When does the well e^(−r) + r²e^(−4r) first bind in the s wave? Pointwise and averaged bounds

Take H = −∇² − g v(r) (ħ = 1, mass ½) in the continuum in three dimensions, with v(r) = e^(−r) + r²e^(−4r). Bound states with ℓ = 0 appear at g = g₁, g₂, …. Write the radial function at zero energy as f/r, and bound g₁ by iterating from f₀ = 1. Compare the start 1 − e^(−2r), and the case of v multiplied by e^(−r).

Bounds are rounded outwards (lower ones down, upper ones up), and Temple's parameter ρ is rounded down. Errors and gaps come from the printed numbers.

Let h = Gf be the bounded solution of −h″ = v f with h(0) = 0. G has a positive kernel and eigenvalues 1/gⱼ, so g₁ lies between the extremes of f/Gf for any positive f (Collatz–Wielandt). Put fₙ₊₁ = Gfₙ.

v f₀ = e^(−r) + r²e^(−4r)
f₁ = 131/128 − e^(−r) − (3/128 + r/16 + r²/16)e^(−4r)
f₀/f₁ has its minimum 1/(131/128) = 128/131 ≈ 0.97710 at r = ∞, and diverges at r = 0.
v f₁ = 131e^(−r)/128 − e^(−2r) + 131r²e^(−4r)/128 − (3/128 + r/16 + 17r²/16)e^(−5r) − (3r²/128 + r³/16 + r⁴/16)e^(−8r)
f₂ = 257287159/327680000 − 131e^(−r)/128 + e^(−2r)/4 − (393/16384 + 131r/2048 + 131r²/2048)e^(−4r) + (971/80000 + 73r/2000 + 17r²/400)e^(−5r) + (57/524288 + 21r/32768 + 27r²/16384 + r³/512 + r⁴/1024)e^(−8r)
f₁/f₂ has its minimum (131/128)/(257287159/327680000) ≈ 1.3034 at r = ∞, and has its maximum, from the slopes, (33/32)/(4349981/8192000) = 8448000/4349981 ≈ 1.9421 at r = 0. Then f₃ and f₄ are found in the same way, but not written out.

G is symmetric, so aᵢ₊ⱼ = ∫₀^∞ v fᵢ fⱼ dr depends only on i + j, and each aₖ/aₖ₊₁ is a Rayleigh quotient above g₁.
a₀ = 1 + 1/32 = 33/32 = 1.03125
a₁ = 131/128 − 1/2 + 131/4096 − 3/640 − 1/400 − 17/1000 − 3/32768 − 3/32768 − 3/65536 = 4349981/8192000 ≈ 0.5310035, a₀/a₁ = 8448000/4349981 ≈ 1.942077
a₂ ≈ 0.3621972, a₁/a₂ ≈ 1.466062
a₃ ≈ 0.2546199, a₂/a₃ ≈ 1.422502
a₄ ≈ 0.1798705, a₃/a₄ ≈ 1.415573

Temple's inequality needs a number ρ ≤ g₂. Here Tr G = ∫ r v dr = 131/128 ≈ 1.0234, so g₁ ≤ a₁/a₂ ≤ 1.467 gives g₂ ≥ 1/(131/128 − 1/1.467) ≥ 2.92. With ρ = 2.92, g₁ ≥ (ρaₖ₊₁ − aₖ)/(ρaₖ₊₂ − aₖ₊₁) if the numerator is positive, and k = 0 gives about 0.519280/0.526612. The row for fₙ gives the extremes of fₙ₋₁/fₙ, and then Temple's lower and Rayleigh's upper bound from the unrounded moments up to a₂ₙ, each pair with its relative gap.

iterate | least ratio | greatest | gap/g₁ | Temple | Rayleigh | gap/g₁
f₁ | 0.97 | none | open | 0.98 | 1.467 | 34%
f₂ | 1.30 | 1.95 | 46% | 1.4090 | 1.4156 | 0.47%
f₃ | 1.389 | 1.467 | 5.5% | 1.41387 | 1.414098 | 0.016%
f₄ | 1.4090 | 1.4226 | 0.96% | 1.4140369 | 1.4140449 | 0.00057%

A validated node count gives 1.41404283 < g₁ < 1.41404284, and g₂ ≈ 7.407. Measured from the middle of that interval, the last step divided the least ratio's error by 5.0 and Rayleigh's by 27. Knowing g₂ ≥ 7.4 would raise Temple's bound at f₂ to 1.41393, and cut its error from 0.36% to 0.0080%.

Starting instead from f₀ = 1 − e^(−2r):
v f₀ = e^(−r) − e^(−3r) + r²e^(−4r) − r²e^(−6r)
f₁ = 3137/3456 − e^(−r) + e^(−3r)/9 − (3/128 + r/16 + r²/16)e^(−4r) + (1/216 + r/54 + r²/36)e^(−6r)
f₀/f₁ has its minimum 1/(3137/3456) = 3456/3137 ≈ 1.1017 at r = ∞, and has its maximum, from the slopes, 2/(595/864) = 1728/595 ≈ 2.9042 at r = 0. Then f₂ is found in the same way, but not written out.
a₀ = 1 − 2/3 + 1/32 + 1/5 − 1/54 + 1/256 = 19007/34560 ≈ 0.5499711
a₁ ≈ 0.3715921, a₀/a₁ ≈ 1.480040
a₂ ≈ 0.2605959, a₁/a₂ ≈ 1.425932
So a₁/a₂ gives g₁ ≤ 1.426, an error of 0.85% instead of 3.7%, and f₁/f₂ lies between 1.346 and 1.57, a gap of 16% instead of 46%.

For v multiplied by e^(−r), from f₀ = 1:
v f₀ = e^(−2r) + r²e^(−5r)
f₁ = 649/2500 − e^(−2r)/4 − (6/625 + 4r/125 + r²/25)e^(−5r)
f₀/f₁ has its minimum 1/(649/2500) = 2500/649 ≈ 3.8521 at r = ∞, and diverges at r = 0. Then f₂ is found in the same way, but not written out.
a₀ = 1/2 + 2/125 = 129/250 = 0.516
a₁ ≈ 0.0676901481, a₀/a₁ ≈ 7.622970
a₂ ≈ 0.0117714864, a₁/a₂ ≈ 5.750348
a₃ ≈ 0.00210866734, a₂/a₃ ≈ 5.582429
a₄ ≈ 0.000379513841, a₃/a₄ ≈ 5.556233
Tr G = 649/2500 = 0.2596 and g₁ ≤ a₁/a₂ ≤ 5.751 allow ρ = 11.6. Temple's quotient at f₂ is about 0.0126891/0.00229369, so the moments give 5.532 ≤ g₁ ≤ 5.5563, while f₁/f₂ lies between 5.12 and 7.63. These gaps are 0.44% and 45% of the node count's g₁ ≈ 5.551.